A particle in a convex heptagon

The vertices are A(0, 0), B(5, 0), C(6, 1), D(6, 5), E(3, 5), F(1, 3) and G(0, 1). Bound the lowest eigenvalue λ of the continuum −∇² with hard walls.

Bounds are rounded outwards (lower ones down, upper ones up), and mean energies are rounded up. Gaps and errors come from the printed bounds.

Each side has a linear function d that vanishes on it, and a point's distance from it is d/|∇d|.

side | function | length | value at (7/2, 5/2) | length/distance
AB | d₁ = y | 5 | 5/2 | 2
BC | d₂ = y + 5 − x | √2 | 4 | 1/2
CD | d₃ = 6 − x | 4 | 5/2 | 8/5
DE | d₄ = 5 − y | 3 | 5/2 | 6/5
EF | d₅ = x + 2 − y | 2√2 | 3 | 4/3
FG | d₆ = 2x + 1 − y | √5 | 11/2 | 10/11
GA | d₇ = x | 1 | 7/2 | 2/7

The area is S = 24.5, the perimeter P = 19.479, and the last column adds up to Q = 7.8281. As d₁ + d₃ + d₅ = 8, the inradius is R ≤ 8/(1 + 1 + √2) ≤ 2.344. With j = 2.4048255… the first zero of J₀, the classical inequalities for convex regions give:

name | inequality | bound
Hersch | λ ≥ (π/2R)² | 0.4490
Makai | λ ≥ (πP/4S)² | 0.3899
Faber–Krahn | λ ≥ πj²/S | 0.7415
Pólya–Szegő | λ ≤ j²Q/2S | 0.9240
Pólya | λ ≤ (πP/2S)² | 1.560

Next, |∇ψ|² = (1/10)(∂xψ + 3∂yψ)² + (1/10)(3∂xψ − ∂yψ)². The longest chords in these directions are (5/3)×(1, 3) (between E and (4/3, 0)) and (12/7)×(3, −1) (between C and (6/7, 19/7)). On a chord t×v, the squared derivative along v costs at least π²/t², so λ ≥ π²(9/250 + 49/1440) ≥ 0.6911.

Barta's bound is the infimum of −∇²φ/φ for a positive φ. With φ = d₁ d₃ d₄^0.5 d₅^0.6 d₆^0.4 d₇^0.4 that ratio is

0.25/d₄² + 0.48/d₅² + 1.2/d₆² + 0.24/d₇² + 1/(d₁d₄) + 1.2/(d₁d₅) + 0.8/(d₁d₆) + 1.2/(d₃d₅) + 1.6/(d₃d₆) + 0.8/(d₃d₇) − 0.6/(d₄d₅) − 0.4/(d₄d₆) − 1.44/(d₅d₆) − 0.48/(d₅d₇) − 0.64/(d₆d₇).

Exact Bernstein coefficients on 20 triangles show it to be at least 0.618. At (3.2, 2.7), where d = (2.7, 4.5, 2.8, 2.3, 2.5, 4.7, 3.2), it is 0.6195. This bound is below Faber–Krahn's.

Crouzeix–Raviart elements prove λ₂ ≥ 1.78, so Temple's bound is mean − variance/(1.78 − mean). The trial states are d₁d₂d₃d₄d₅d₆d₇ times a polynomial. The mean energy and variance below belong to the polynomial that is best for Temple, and Rayleigh's upper bound has its own.

degree | terms | mean | variance | Temple | Rayleigh | gap/Rayleigh | time
0 | 1 | 0.9647 | 0.4529 | 0.4091 | 0.9647 | 58% | 7 ms
1 | 3 | 0.9425 | 0.42727 | 0.4323 | 0.9283 | 53% | 7 ms
2 | 6 | 0.9072 | 0.33414 | 0.5243 | 0.8603 | 39% | 8 ms
4 | 15 | 0.9167 | 0.2737 | 0.5996 | 0.8379 | 28% | 20 ms
6 | 28 | 0.92385 | 0.2235 | 0.6627 | 0.8315 | 20% | 40 ms
8 | 45 | 0.9331 | 0.1931 | 0.7050 | 0.8294 | 15% | 60 ms

Lehmann–Goerisch with 851 quintic finite-element functions gives 0.8277008 ≤ λ ≤ 0.8277020. Measured from the latter, Temple's error at degree 8 is about 72 times Rayleigh's. At F, with 161.6°, ψ grows as r^1.11, but these polynomials as r².